Grand potential of free fermions on the square lattice with two types of bond at T = 1

The infinite square lattice has sites A and B in each cell (r₁,r₂). With a bare letter meaning cell 0, the bonds of type 1 are the translates of A–A(0,1) and A–B; those of type 2 are the translates of A–B(−1,0) and B–B(0,1). Spinless fermions hop with the one-particle matrix h, whose elements are −2 on type 1 and −1 on type 2, with site energies 1 on A and −1 on B measured from the chemical potential. With Boltzmann's constant 1, bound W = −T ln 2 − Ω, where Ω is the grand potential per site.

Bounds are rounded outwards (lower ones down, upper ones up), and the gaps between them come from the printed numbers.

Over h's eigenvalues ε, Ω = ⟨ε⟩/2 − T⟨ln 2cosh(ε/2T)⟩. So W is the mean of g(x) = ln cosh((1/2)√x) over the spectrum of x = h². As a sum of T ln(1 + x/ν²) over Matsubara frequencies ν, g has derivatives of alternating sign. The absolute entries of h map the site weights (3, 2) to (21, 15), at most 15/2 times as much, so x ≤ 225/4.

Summing the squares in a row of hᵏ gives the diagonal of h²ᵏ.
At A, h²: 3×2² + 2×1² = 14; h⁴: 14² + 2×6² + 4×4² + 2×3² + 2×2² = 358; h⁶: 2×55² + 42² + 30² + 24² + 2×14² + 2×12² + 4×10² + 2×8² + 2×7² + 4² + 5×2² + 2×1² = 10634; h⁸: 358² + 2×174² + 2×173² + 2×144² + 2×105² + 2×92² + 4×34² + 2×32² + 2×30² + 3×24² + 6×16² + 2×15² + 5×12² + 2×6² + 2×4² = 342034.
At B, h²: 2² + 4×1² = 8; h⁴: 8² + 2×6² + 2×3² + 4×2² + 2×1² = 172; h⁶: 42² + 2×26² + 24² + 2×14² + 12² + 4×8² + 2×7² + 4² + 2×3² + 5×2² + 4×1² = 4640; h⁸: 2×174² + 172² + 2×105² + 2×68² + 2×65² + 2×36² + 2×30² + 3×24² + 4×22² + 2×15² + 5×12² + 4×8² + 2×6² + 4×4² + 2×1² = 139504.

For k = 0, 1, …, the moments mₖ = ⟨xᵏ⟩ begin 1, 11, 265, 7637, 240769, 8043501, 280145665, 10072281293. The means of (225/4 − x)xᵏ begin 181/4, 1415/4, 29077/4, 755249/4, 21999021/4, 689205065/4.

A Gauss, Radau or Lobatto rule replaces the spectrum by a few weighted nodes with the same moments up to order K, fixing none, one or both ends of x's range as nodes. The others are the roots of a polynomial that is orthogonal under the weight which vanishes at those ends. The rule integrates a Hermite interpolant of g, whose remainder has one sign, so rules with a node at 0 give lower bounds and the others upper bounds.
K = 1: Lobatto gives (181/225) g(0) + (44/225) g(225/4), so W ≥ 0.597.
   Gauss gives g(11), so W ≤ 1.001.
K = 2: Radau gives (144/265) g(0) + (121/265) g(265/11), so W ≥ 0.807.
   Radau gives 0.9343 g(1415/181) + 0.06571 g(225/4) ≈ 0.714 + 0.201, so W ≤ 0.915.
K = 3: Lobatto gives 0.4984 g(0) + 0.4822 g(20.55) + 0.01940 g(225/4) ≈ 0 + 0.764 + 0.059, so W ≥ 0.823.
   Gauss, from the roots of 24x² − 787x + 2297, gives 0.70505 g(3.239) + 0.29495 g(29.55) ≈ 0.254 + 0.599, so W ≤ 0.853.
K = 4: Radau, from the roots of 2297x² − 104109x + 913336, gives 0.4126 g(0) + 0.40104 g(11.894) + 0.186359 g(33.4296) ≈ 0 + 0.4261 + 0.4101, so W ≥ 0.8362.
   Radau, from the roots of 543452x² − 15926019x + 37200901, gives 0.65956 g(2.5594) + 0.3334 g(26.75) + 0.007004 g(225/4) ≈ 0.19173 + 0.63297 + 0.02141, so W ≤ 0.8462.
K = 5: Lobatto, from the roots of x² − 41.0753x + 310.317, gives 0.3885 g(0) + 0.38264 g(9.9793) + 0.22637 g(31.096) + 0.002528 g(225/4) ≈ 0 + 0.3551 + 0.4751 + 0.0077, so W ≥ 0.8379.
   Gauss, from the roots of 188421x³ − 10550505x² + 140848832x − 192424504, gives 0.56623 g(1.5386) + 0.31234 g(18.418) + 0.12143 g(36.038) ≈ 0.1026 + 0.4580 + 0.2806, so W ≤ 0.8412.

Gaps are relative to the last row's midpoint, W ≈ 0.840, and some odd K are skipped.
K | W ≥ | W ≤ | gap/W
6 | 0.8393 | 0.8406 | 0.15%
7 | 0.83959 | 0.84001 | 0.050%
8 | 0.83978 | 0.83994 | 0.019%
10 | 0.839834 | 0.839854 | 0.0024%
12 | 0.8398412 | 0.8398438 | 0.00031%
14 | 0.83984208 | 0.83984244 | 4.3×10⁻⁵%
These rules and 20 exact moments took 0.1 s. The high-temperature series begins 11/8 − 265/192 + 7637/2880 − 4093073/645120 ≈ −3.698, with growing terms. At K = 8, knowing only x ≤ 225/2 gives W ≤ 0.83997, and having no ceiling W ≤ 0.84001, which multiply the gap by 1.2 and 1.4.

Now reverse the hopping's sign on the A–A(0,1) bonds.
At A, h²: 3×2² + 2×1² = 14; h⁴: 14² + 4×4² + 4×2² + 2×1² = 278; h⁶: 2×45² + 30² + 26² + 16² + 2×12² + 2×8² + 8×6² + 4² + 4×3² + 3×2² = 6650.
At B, h²: 2² + 4×1² = 8; h⁴: 8² + 6×2² + 4×1² = 92; h⁶: 26² + 16² + 12² + 6×6² + 4² + 6×3² + 3×2² + 2×1² = 1376.
The moments become 1, 11, 185, 4013, 101473, 2810901, …, first differing at m₂. With the same K for both models, it takes K = 3 to prove that this lowers Ω, by W ≥ 0.914 against the old bound, W ≤ 0.853.